The order of the low levels of LiH₃⁴⁺ (triangle with a tail, R = 1.5 bohr)

Two electrons move in the continuum around fixed nuclei: H(1), H(2) and Li form an equilateral triangle of side R, and H(3) is a distance R beyond Li, on the line from the triangle's centre, where R = 1.5. In atomic units Ĥ = h₁ + h₂ + 1/r₁₂, with h = −∇²/2 − 1/r_H(1) − 1/r_H(2) − 3/r_Li − 1/r_H(3). Energies omit the nuclear repulsion, 1/1.5 + 3·3/1.5 + 2·1/2.898 ≈ 7.357. The point group is C2v, with H(1) at (0, 0.75, −1.12), H(2) at (0, −0.75, −1.12), Li at (0, 0, 0.18) and H(3) at (0, 0, 1.68). Levels are numbered 1¹A₁, 2¹A₁, … in each sector. How much of their order can be proved?

Bounds are rounded outwards (lower ones down, upper ones up). Gaps come from the printed numbers.

The states of h below −0.84 are counted by the eigenvalues above 1 of its Birman–Schwinger kernel. Expanding that in 2024 Sturmians, with a bound on the rest, shows that eigenvalue number 31 is at most 0.962, so there are only 30: 13×a₁ + 7×b₂ + 7×b₁ + 3×a₂. Gaussian orbitals |i⟩ approximate those, and 2×b₂ + 3×a₁ + b₁ more allow for correlation. Bounds on their residuals prove h ≥ Σ eᵢ|i⟩⟨i| − 0.84(1 − P), where P projects on all 36. These are the main ones used below, with their radius about the centre of charge, their mean inverse distance from each kind of centre (which shows where they sit) and their e:

orbital | √⟨r²⟩ | ⟨1/r_H(1)⟩ | ⟨1/r_Li⟩ | ⟨1/r_H(3)⟩ | e
1a₁ | 0.602 | 0.68 | 2.99 | 0.66 | −6.509
2a₁ | 1.40 | 1.04 | 0.89 | 0.52 | −3.469
1b₂ | 1.45 | 0.81 | 0.86 | 0.47 | −2.956
3a₁ | 1.75 | 0.47 | 0.92 | 1.16 | −2.905
1b₁ | 1.5 | 0.59 | 0.90 | 0.53 | −2.746
2b₂ | 1.9 | 0.71 | 0.64 | 0.52 | −2.040
4a₁ | 2.0 | 0.55 | 0.63 | 0.60 | −1.995
2b₁ | 2.2 | 0.52 | 0.55 | 0.50 | −1.798
5a₁ | 2.6 | 0.56 | 0.57 | 0.42 | −1.728

Without repulsion a configuration has its bare energy, the sum of its e. A state with an electron outside P is only known to lie above −6.509 − 0.84 = −7.349, a ceiling on every bound from these orbitals. Bazley's projection restores part of the repulsion: by Cauchy–Schwarz, 1/r₁₂ is at least the operator that is (Q r₁₂ Q)⁻¹ on a set Q of configurations and 0 elsewhere, so that replacement lowers every level. Here Q holds all 1296 products, and the true Ĥ in the same space gives upper bounds (33 s). Each gap is relative to the level's distance below the one-electron ion at −6.507.

level | leading configuration (uncertified) | its bare energy | lower | upper | gap
1¹A₁ | (1a₁)² 96% | −6.509 − 6.509 = −13.018 | −11.443 | −11.290 | 3.2%
1³A₁ | 1a₁ 2a₁ 98% | −6.509 − 3.469 = −9.978 | −9.277 | −9.255 | 0.80%
2¹A₁ | 1a₁ 2a₁ 95% | −6.509 − 3.469 = −9.978 | −9.180 | −9.123 | 2.2%
2³A₁ | 1a₁ 3a₁ 98% | −6.509 − 2.905 = −9.414 | −8.763 | −8.745 | 0.80%
1³B₂ | 1a₁ 1b₂ 97% | −6.509 − 2.956 = −9.465 | −8.757 | −8.737 | 0.90%
1¹B₂ | 1a₁ 1b₂ 94% | −6.509 − 2.956 = −9.465 | −8.694 | −8.654 | 1.9%
3¹A₁ | 1a₁ 3a₁ 93% | −6.509 − 2.905 = −9.414 | −8.659 | −8.602 | 2.7%
1³B₁ | 1a₁ 1b₁ 96% | −6.509 − 2.746 = −9.255 | −8.530 | −8.509 | 1.0%
1¹B₁ | 1a₁ 1b₁ 93% | −6.509 − 2.746 = −9.255 | −8.461 | −8.417 | 2.3%
2³B₂ | 1a₁ 2b₂ 95% | −6.509 − 2.040 = −8.549 | −7.990 | −7.963 | 1.9%
2¹B₂ | 1a₁ 2b₂ 92% | −6.509 − 2.040 = −8.549 | −7.975 | −7.941 | 2.4%
3³A₁ | 1a₁ 4a₁ 96% | −6.509 − 1.995 = −8.504 | −7.972 | −7.951 | 1.5%
4¹A₁ | 1a₁ 4a₁ 92% | −6.509 − 1.995 = −8.504 | −7.960 | −7.932 | 2.0%
2³B₁ | 1a₁ 2b₁ 95% | −6.509 − 1.798 = −8.307 | −7.823 | −7.791 | 2.5%
2¹B₁ | 1a₁ 2b₁ 94% | −6.509 − 1.798 = −8.307 | −7.819 | −7.784 | 2.7%
4³A₁ | 1a₁ 5a₁ 89% | −6.509 − 1.728 = −8.237 | −7.793 | −7.768 | 2.0%
5¹A₁ | 1a₁ 5a₁ 74% | −6.509 − 1.728 = −8.237 | −7.763 | −7.717 | 3.8%

The same calculation puts every other level at −7.708 or above, so exactly 9·1 + 8·3 = 33 states lie lower, counting each level's spin and spatial degeneracy. The proved order is 1¹A₁ < 1³A₁ < 2¹A₁ < {2³A₁, 1³B₂} < {1¹B₂, 3¹A₁} < 1³B₁ < 1¹B₁ < {2³B₂, 2¹B₂, 3³A₁, 4¹A₁} < {2³B₁, 2¹B₁, 4³A₁} < 5¹A₁, with chains of overlapping enclosures in braces. Within braces, 2³B₂ lies below 4¹A₁. Repulsion puts 2³A₁ below 1¹B₂, although 1a₁ 3a₁ starts 0.051 above 1a₁ 1b₂.

Separate Temple–Lehmann bounds with correlated Gaussians narrow 1¹A₁ to [−11.3021353, −11.3021242], 1³A₁ to [−9.257784, −9.257562], 2¹A₁ to [−9.13187, −9.13163], 1³B₂ to [−8.739865, −8.739638] and 3¹A₁ to [−8.61203, −8.61149]. That sharpens the order to 1¹A₁ < 1³A₁ < 2¹A₁ < 2³A₁ < 1³B₂ < 1¹B₂ < 3¹A₁ < 1³B₁ < 1¹B₁ < {2³B₂, 2¹B₂, 3³A₁, 4¹A₁} < {2³B₁, 2¹B₁, 4³A₁} < 5¹A₁. Within braces, 2³B₂ lies below 4¹A₁.

Where one configuration makes up at least half of both a triplet and a singlet of the same symmetry, the best of these enclosures test Hund's rule. The means are those of the pure configuration in each spin:

configuration | levels | ⟨r₁₂⟩ | ⟨1/r₁₂⟩ | singlet − triplet | lower level
1a₁ 2a₁ | 1³A₁, 2¹A₁ | 1.55, 1.43 | 0.748, 0.912 | [0.125692, 0.126154] | triplet
1a₁ 3a₁ | 2³A₁, 3¹A₁ | 1.67, 1.62 | 0.689, 0.864 | [0.13297, 0.15151] | triplet
1a₁ 1b₂ | 1³B₂, 1¹B₂ | 1.54, 1.43 | 0.763, 0.897 | [0.045638, 0.085865] | triplet
1a₁ 1b₁ | 1³B₁, 1¹B₁ | 1.51, 1.39 | 0.787, 0.938 | [0.048, 0.113] | triplet
1a₁ 2b₂ | 2³B₂, 2¹B₂ | 1.92, 1.90 | 0.609, 0.646 | [−0.012, 0.049] | undecided
1a₁ 4a₁ | 3³A₁, 4¹A₁ | 2.00, 1.99 | 0.578, 0.614 | [−0.009, 0.040] | undecided
1a₁ 2b₁ | 2³B₁, 2¹B₁ | 2.15, 2.15 | 0.538, 0.552 | [−0.028, 0.039] | undecided
1a₁ 5a₁ | 4³A₁, 5¹A₁ | 2.56, 2.53 | 0.504, 0.582 | [0.005, 0.076] | triplet